Finite-size gap criteria for a qubit chain with a deformed cluster state

On an infinite chain with the states |0⟩, |1⟩, Ω has amplitudes ⋯A(s₁)A(s₂)⋯, where
A(0) = [[0,0], [1,1]]
A(1) = [[1,−9], [0,0]]
In H = Σhᵢ, each h projects 3 adjacent sites on the kernel of their density matrix in Ω. Bound the bulk gap Δ.

All bounds are rounded outwards (lower ones down, upper ones up). The factor after “at least” comes from the printed bounds, and is rounded down.

The entries of A(s₁)A(s₂)A(s₃) give the 3-site states that occur in Ω:
(1,1): −9|100⟩ − 9|101⟩ − 9|110⟩ + |111⟩
(1,2): −9|100⟩ + 81|101⟩ − 9|110⟩ − 9|111⟩
(2,1): |000⟩ + |001⟩ − 9|010⟩ + |011⟩
(2,2): |000⟩ − 9|001⟩ − 9|010⟩ − 9|011⟩
They span 4 of 8 dimensions. Products of length 2 span all 2×2 matrices and 3 sites have exactly 4 zero-energy states. So on any longer stretch those differ only by their end indices, and Ω is the infinite chain's only one. The range of h is the orthogonal complement, spanned by these orthogonal vectors (squared norms in brackets):
φ₁ = 9|000⟩ + |010⟩ (82)
φ₂ = |001⟩ − |011⟩ (2)
φ₃ = |100⟩ − |110⟩ (2)
φ₄ = |101⟩ + 9|111⟩ (82)

H² is H plus anticommutators, and only those of overlapping terms can be negative. Projectors obey {h₁,h₂} ≥ −c(h₁ + h₂), where c² is the largest eigenvalue x < 1 of h₁h₂. Its distinct blocks with such an x above 0, with the inner products of the unnormalized vectors:
φ₁|0⟩, φ₂|0⟩ against |0⟩φ₁, |0⟩φ₃: [[81,1], [1,1]]; (1681x − 400)(x − 1) = 0; x = 400/1681
So c ≤ 20/41, and likewise 0 at distance 2: H² ≥ (1 − 2Σc)H gives Δ ≥ 1/41.

Finite-size criteria. Let εₘ be the least nonzero level of m consecutive terms. Here ε₉ ≥ 0.0721, so for weights wⱼ the translates of (Σwⱼhⱼ)² sum to at least ε₉(Σwⱼ)²H/9, by Cauchy–Schwarz. That sum counts the products of terms n apart with weight qₙ = Σwⱼwⱼ₊ₙ. Compared with q₂H², it lacks only products of commuting terms, which are ≥ 0, and h² = h and {h,h′} ≤ h² + h′² bound its excess.
Knabe's flat weights: w = (1, 1, 1, 1, 1, 1, 1, 1, 1), q = (9, 8, 7, 6, 5, 4, 3, 2, 1), so 7H² + 4H ≥ (9²/9)·0.0721H, which is empty unless ε₉ > 4/9.
Gosset and Mozgunov's j(m + 1 − j): w = (9, 16, 21, 24, 25, 24, 21, 16, 9), q = (3333, 3168, 2772, 2240, 1659, 1104, 634, 288, 81), so 2772H² + 1353H ≥ (165²/9)·0.0721H, which is empty unless ε₉ > 123/275.

The transfer map E(X) = ΣA(s)XA(s)ᵀ is [[1,−9,−9,81], [0,0,0,0], [0,0,0,0], [1,1,1,1]] on X₁₁,X₁₂,X₂₁,X₂₂. From (x + 8)x²(x − 10) = 0 its top eigenvalue is λ = 10, with left eigenvector L = diag(1, 9) and right R = diag(9, 1). The next in modulus is −8, so the correlation length is 4.48.

Upper bound. Superpose, with phases zˣ = e^(ikx), the states in which site x has B in place of A, where B(0) = e₂₁ + e₂₂, B(1) = 0 in matrix units eᵢⱼ. A term of H feels only the copies with B under it, and each φ contributes:
φ | N = ⟨φ|BAA + zABA + z²AAB⟩ | tr(N†LNR)/‖φ‖²
φ₁ | 9ze₂₁ + 9ze₂₂ | 3645/41
φ₂ | ze₂₁ − 9ze₂₂ | 405
φ₃ | −9ze₁₁ − 9ze₁₂ | 405
φ₄ | −9ze₁₁ + 81ze₁₂ | 3645/41
The sum 40500/41, over λ³tr(LR) = 18000, is the energy per site: 9/164 at k = π. Less their component 1/2 along Ω, copies 0,1,2,3 sites apart overlap by 1/4, −1/5, 4/25, −16/125, and the Fourier sum of all overlaps is the squared norm per site, 9/4. So Δ ≤ 1/41. The single mode Σₓe^(ikx)(Oₓ − ⟨O⟩)Ω with O = |0⟩⟨0| and k = π gives 1/41. Optimizing B on 1, 2, 3, 4, 5, 6 sites (4, 8, 16, 32, 64, 128 parameters, 0.06 s) gives Δ ≤ 1/41, 1/41, 1/41, 1/41, 1/41, 1/41 at k = π.

The lower bounds from each length follow, but no length makes a finite-size criterion positive. A semidefinite program also finds a γ for which H² − γH splits into positive m-term pieces and positive distant products, so Δ ≥ γ.
m | largest matrix | εₘ ≥ | unknowns in the program | γ | seconds
3 | 8 | 0.3101 | 24 | 0.0243902 | 0.02
4 | 16 | 0.2107 | – | not run | <0.01
5 | 32 | 0.1550 | – | not run | <0.01
6 | 64 | 0.1210 | – | not run | <0.01
7 | 128 | 0.0986 | – | not run | 0.04
8 | 256 | 0.0832 | – | not run | 0.1
9 | 512 | 0.0721 | – | not run | 0.7

So Δ = 1/41 exactly. The level ε₉ exceeds Δ by a factor of at least 2.9.

Multiplying A(1) by t and rebuilding h gives these brackets, from γ on 3 terms and B on 5 sites:
t | correlation length | Δ
1/3 | 2.70 | 0.0164 to 0.0410
1/2 | 3.59 | 0.0213 to 0.0287
1 | 4.48 | 0.0243 to 0.0244
2 | 3.59 | 0.0213 to 0.0287
3 | 2.70 | 0.0164 to 0.0410